Uncertainty principles compared for a Coulomb-plus-linear potential in three dimensions

(a) A particle in three dimensions has H = −∇² + V with V = r/4 − 2/r (ħ²/2m = 1). E₀ is its lowest energy with angular momentum ℓ = 1. Find which inequalities for the kinetic energy T bound E₀, and how well.
(b) As in (a), with V = 2r − 2/r.

Bounds are rounded outwards (lower ones down, upper ones up). Gaps and percentages come from the rounded numbers as printed.

(a) Writing ψ = rYf(r), with Y a spherical harmonic, makes f a radial function in 5 dimensions, with ∇²f = f″ + 4f′/r and weight r⁴.

The radial field r^q has divergence (q + 4)r^(q − 1), so Cauchy–Schwarz gives 4T⟨r^(2q)⟩ ≥ (q + 4)²⟨r^(q − 1)⟩². The power means ⟨r^k⟩^(1/k) grow with k.

Hardy, q = −1. T ≥ (9/4)⟨1/r²⟩, so H ≥ U = r/4 − 2/r + 9/(4r²), and
  r²(U − 1/40) = r³/4 − r²/40 − 2r + 9/4 = (r − 5/3)²(r/4 + 97/120) + 1/216 ≥ 0
gives E₀ ≥ 1/40 = 0.025.

Coulomb, q = 0. With s = 1/⟨1/r⟩, T ≥ 4/s², while ⟨r⟩ ≥ s and ⟨1/r⟩ = 1/s. So ⟨H⟩ ≥ F = s/4 − 2/s + 4/s², and
  s²(F − 23/50) = s³/4 − 23s²/50 − 2s + 4 = (s − 12/5)²(s/4 + 1/4) + (49/100)(s − 16/7)² ≥ 0
gives E₀ ≥ 23/50 = 0.46.

Heisenberg, q = 1. With s = √⟨r²⟩, T ≥ 25/(4s²). But ⟨r⟩ ≤ s and ⟨1/r⟩ ≥ 1/s point the wrong way for r/4 and −2/r, so the minimum of s/4 − 2/s + 25/(4s²), about 0.7776, is not shown to be a bound. Numerically it lies above E₀.

Sharing T. A share α holds off the attraction, as αT − 2⟨1/r⟩ ≥ −1/(4α) by q = 0, and the rest uses q = 1/2, with s = ⟨r⟩ and T ≥ 81/(16s²). The best share is near 0.57. For α = 3/5 the rest is at least F = s/4 + 81/(40s²), and
  s²(F − 237/250) = s³/4 − 237s²/250 + 81/40 = (s − 5/2)²(s/4 + 767/4000) + (441/4000)(s − 115/42)² ≥ 0
gives E₀ ≥ −5/12 + 237/250 = 797/1500 > 0.531.

Upper bound. The mean energy of any trial state is at least E₀. Take f = φ = r^(2/3) e^(−7r/6), so that f′/φ = 2/(3r) − 7/6. Averaging over the normalized φ², ⟨rⁿ⁺¹⟩/⟨rⁿ⟩ = (3n + 19)/7, so ⟨1/r²⟩ = 49/208, ⟨1/r⟩ = 7/16 and ⟨r⟩ = 19/7. Then
  kinetic = ⟨49/36 − 14/(9r) + 4/(9r²)⟩ = 49/36 − 49/72 + 49/468 = 245/312
  potential = ⟨r/4 − 2/r⟩ = 19/28 − 7/8 = −11/56
and E₀ ≤ 245/312 − 11/56 = 643/1092 < 0.589.

A more flexible state does better. Take f = (1 + 8r/5)φ with φ = e^(−6r/5), so that f′/φ = 2/5 − 48r/25. Averaging over the normalized φ², ⟨rⁿ⁺¹⟩/⟨rⁿ⟩ = 5(n + 5)/12, so ⟨1/r⟩ = 3/5, ⟨r⟩ = 25/12, ⟨r²⟩ = 125/24 and ⟨r³⟩ = 4375/288. Then
  norm = ⟨64r²/25 + 16r/5 + 1⟩ = 40/3 + 20/3 + 1 = 21
  kinetic = ⟨2304r²/625 − 192r/125 + 4/25⟩ = 96/5 − 16/5 + 4/25 = 404/25
  potential = ⟨16r³/25 + 4r²/5 − 487r/100 − 32/5 − 2/r⟩ = 175/18 + 25/6 − 487/48 − 32/5 − 6/5 = −2777/720
and E₀ ≤ (404/25 − 2777/720)/21 = 44291/75600 < 0.586.

So 0.531 ≤ E₀ ≤ 0.586, a gap of 7.1% of the kinetic energy (0.776). Numerically (uncertified) E₀ ≈ 0.5836. On the same scale the lower bounds 0.025, 0.460 and 0.531 miss it by 72%, 16% and 6.8%, and the upper bounds 0.589 and 0.586 by 0.70% and 0.31%.

(b) Hardy, q = −1. T ≥ (9/4)⟨1/r²⟩, so H ≥ U = 2r − 2/r + 9/(4r²), and
  r²(U − 111/50) = 2r³ − 111r²/50 − 2r + 9/4 = 2r(r − 1)² + (16/9)(r − 9/8)² + r²/450 ≥ 0
gives E₀ ≥ 111/50 = 2.22.

Coulomb, q = 0. With s = 1/⟨1/r⟩, T ≥ 4/s², while ⟨r⟩ ≥ s and ⟨1/r⟩ = 1/s. So ⟨H⟩ ≥ F = 2s − 2/s + 4/s², and
  s²(F − 17/5) = 2s³ − 17s²/5 − 2s + 4 = (s − 7/5)²(2s + 8/5) + (3/5)(s − 6/5)² ≥ 0
gives E₀ ≥ 17/5 = 3.4.

Heisenberg, q = 1. With s = √⟨r²⟩, T ≥ 25/(4s²). But ⟨r⟩ ≤ s and ⟨1/r⟩ ≥ 1/s point the wrong way for 2r and −2/r, so the minimum of 2s − 2/s + 25/(4s²), about 4.383, is not shown to be a bound. Numerically it lies above E₀.

Sharing T. A share α holds off the attraction, as αT − 2⟨1/r⟩ ≥ −1/(4α) by q = 0, and the rest uses q = 1/2, with s = ⟨r⟩ and T ≥ 81/(16s²). The best share is near 0.33. For α = 1/3 the rest is at least F = 2s + 27/(8s²), and
  s²(F − 9/2) = 2s³ − 9s²/2 + 27/8 = (s − 3/2)²(2s + 3/2) ≥ 0
gives E₀ ≥ −3/4 + 9/2 = 15/4 = 3.75.

Upper bound. The state f = e^(−a²r²/2) has ⟨rⁿ⁺²⟩/⟨rⁿ⟩ = (n + 5)/(2a²) and ⟨r⟩ = 8/(3√π·a), and kinetic energy 5a²/2. So ⟨H⟩ = 5a²/2 + 16/(3√π·a) − 8a/(3√π), which has a minimum near a = 0.957, and a = 1 gives E₀ ≤ 5/2 + 16/(3√π) − 8/(3√π) = 5/2 + 8/(3√π) < 4.005.

A more flexible state does better. Take f = (1 + 13r/2)φ with φ = e^(−13r/6), so that f′/φ = 13/3 − 169r/12. Averaging over the normalized φ², ⟨rⁿ⁺¹⟩/⟨rⁿ⟩ = 3(n + 5)/13, so ⟨1/r⟩ = 13/12, ⟨r⟩ = 15/13, ⟨r²⟩ = 270/169 and ⟨r³⟩ = 5670/2197. Then
  norm = ⟨169r²/4 + 13r + 1⟩ = 135/2 + 15 + 1 = 167/2
  kinetic = ⟨28561r²/144 − 2197r/18 + 169/9⟩ = 2535/8 − 845/6 + 169/9 = 14027/72
  potential = ⟨169r³/2 + 26r² − 165r/2 − 26 − 2/r⟩ = 2835/13 + 540/13 − 2475/26 − 26 − 13/6 = 5314/39
and E₀ ≤ (14027/72 + 5314/39)/(167/2) < 3.965.

So 3.750 ≤ E₀ ≤ 3.965, a gap of 9.3% of the kinetic energy (2.31). Numerically (uncertified) E₀ ≈ 3.9484. On the same scale the lower bounds 2.220, 3.400 and 3.750 miss it by 75%, 24% and 8.6%, and the upper bounds 4.005 and 3.965 by 2.5% and 0.72%.